Rydberg blockade on a 31-site patch of the triangular lattice, at detuning Δ = 6

31 atoms sit on a triangular grid of spacing 1 (dots are empty):
   .   .   1   2   3   .   .
 .   .   4   5   6   7   .   .
   .   8   9  10  11  12   .
13  14  15  16  17  18  19  20
   .  21  22  23  24  25   .
 .  26  27  28  29  30  31   .
A radius of 1.3 blockades 69 pairs. No such pair may be doubly excited. In units of half the Rabi frequency, H = −Σ σˣᵢ − Δk on the allowed configurations, where k counts excited atoms and Δ = 6. Bound the lowest energy E₀.

Bounds, including those on Hψ/ψ, ⟨k⟩ and the cliques' levels, are rounded outwards (lower ones down, upper ones up) unless marked ≈. Widths come from the printed bounds.

Keeping the blockade only inside the cliques {1,4,5}, {2,3,6}, {7,11,12}, {8,9,15}, {10,16,17}, {13,14}, {18,19,25}, {20}, {21,26,27}, {22,23,28}, {24,29,30}, {31} enlarges the space, which can only lower the energy. Each clique is then a superatom whose drive grows as √size, with lowest level −(6 + √(36 + 4×3))/2 > −6.465, −(6 + √(36 + 4×2))/2 > −6.317 and −(6 + √(36 + 4×1))/2 > −6.163, so E₀ ≥ −9×6.465 − 6.317 − 2×6.163 = −76.828.

Off-diagonal elements are ≤ 0, so E₀ ≥ min Hψ/ψ for any ψ > 0 (Barta). The N(k) configurations with k excitations leave at most F(k) atoms free to be excited. Take ψ = 2.1ᵏ. Then Hψ/ψ (last column) is lowest for an excited set that leaves the most free:
k | N | such a set | its free atoms | F | −k/2.1 − 6k − 2.1F ≥
0 | 1 | {} | {1…31} | 31 | −65.1
1 | 31 | {13} | {1…12,15…31} | 29 | −67.38
2 | 396 | {13,20} | {1…12,15,16,17,18,21…31} | 27 | −69.66
3 | 2729 | {13,20,26} | {1…12,15,16,17,18,22,23,24,25,28,29,30,31} | 24 | −69.83
4 | 11,173 | {13,20,26,31} | {1…12,15,16,17,18,22,23,24,28,29} | 21 | −70.01
5 | 28,263 | {1,3,8,13,20} | {10,11,12,16,17,18,21…31} | 17 | −68.09
6 | 44,579 | {1,3,8,12,13,20} | {10,16,17,21…31} | 14 | −68.26
7 | 43,223 | {1,3,8,10,12,13,20} | {21…31} | 11 | −68.44
8 | 24,729 | {1,3,8,10,12,13,20,26} | {22,23,24,25,28,29,30,31} | 8 | −68.61
9 | 7694 | {1,3,8,10,12,13,20,22,26} | {24,25,29,30,31} | 5 | −68.79
10 | 1107 | {2,4,7,10,13,15,18,20,26,31} | {23,28,29} | 3 | −71.07
11 | 51 | {1,3,8,10,12,13,20,21,24,28,31} | {} | 0 | −71.24
So this ψ gives E₀ ≥ −71.24. From above, ψ = 11ᵏ weights the rows by N×121ᵏ, mostly k = 10 (15.1%) and k = 11 (84.0%). The unrounded weights give ⟨k⟩ ≥ 10.831, so E₀ ≤ −(6 + 2/11)⟨k⟩ ≤ −66.95.

Now let ψ be any function of k. Barta gives E₀ ≥ −70.77 if every ratio r(k) = ψ(k+1)/ψ(k) has F(k)r(k) ≤ 70.77 − 6k − k/r(k−1). Rounding each down:
  r(0) = 70.77/31 → 2.282
  r(1) = (70.77 − 6 − 1/2.282)/29 → 2.218
  r(2) = (70.77 − 12 − 2/2.218)/27 → 2.143
  r(3) = (70.77 − 18 − 3/2.143)/24 → 2.14
  r(4) = (70.77 − 24 − 4/2.14)/21 → 2.138
  r(5) = (70.77 − 30 − 5/2.138)/17 → 2.26
  r(6) = (70.77 − 36 − 6/2.26)/14 → 2.293
  r(7) = (70.77 − 42 − 7/2.293)/11 → 2.337
  r(8) = (70.77 − 48 − 8/2.337)/8 → 2.418
  r(9) = (70.77 − 54 − 9/2.418)/5 → 2.609
  r(10) = (70.77 − 60 − 10/2.609)/3 → 2.312
and finally 70.77 − 66 − 11/2.312 ≈ 0.012 ≥ 0. This is a tridiagonal eigenproblem with squared off-diagonals (k+1)F(k) = 31, 58, 81, 96, 105, 102, 98, 88, 72, 50, 33. Rayleigh's upper bound replaces F(k) by its mean (k+1)N(k+1)/N(k), giving 31, 2²×396/31 ≈ 51.1, 3²×2729/396 ≈ 62.0, 4²×11173/2729 ≈ 65.5, 5²×28263/11173 ≈ 63.2, 6²×44579/28263 ≈ 56.8, 7²×43223/44579 ≈ 47.5, 8²×24729/43223 ≈ 36.6, 9²×7694/24729 ≈ 25.2, 10²×1107/7694 ≈ 14.4, 11²×51/1107 ≈ 5.57.

Barta's and Rayleigh's bounds, each optimized separately, with parameters counted after symmetry and widths relative to the 2.343 that driving provably gains below −66:
  ψ(k), from the two tridiagonal eigenvalues (11 parameters): [−70.7629, −66.9736], 162%
  a factor per excited atom (17 parameters, 3 s): [−70.7927, −68.0449], 117%
  × a function of k (27 parameters, 4 s): [−69.9269, −68.0453], 80%
  × a factor per free atom (42 parameters, 13 s): [−68.6850, −68.2531], 18%
  × pair factors at distance 2 in the blockade graph (92 parameters, 56 s): [−68.5287, −68.3168], 9.0%
  eigenvector (all 163,976 configurations, 4 s): [−68.3431, −68.3430]

With 92 parameters, the ψ found by minimizing ⟨H⟩ has min Hψ/ψ ≈ −3252.70, while Barta's best ψ has ⟨H⟩ ≈ −67.94.

Eigenvectors also give E₀ ≥ −65.6879 at Δ = 5.75 and −71.0053 at 6.25. By concavity in Δ, the ground state's ⟨k⟩ lies between 4(68.343 − 65.6879) = 10.6204 and 4(71.0053 − 68.343) = 10.6492. So a measurement finds one of the 51 maximum independent sets with probability ≥ ⟨k⟩ − 10 ≥ 0.6204 (numerically 0.69).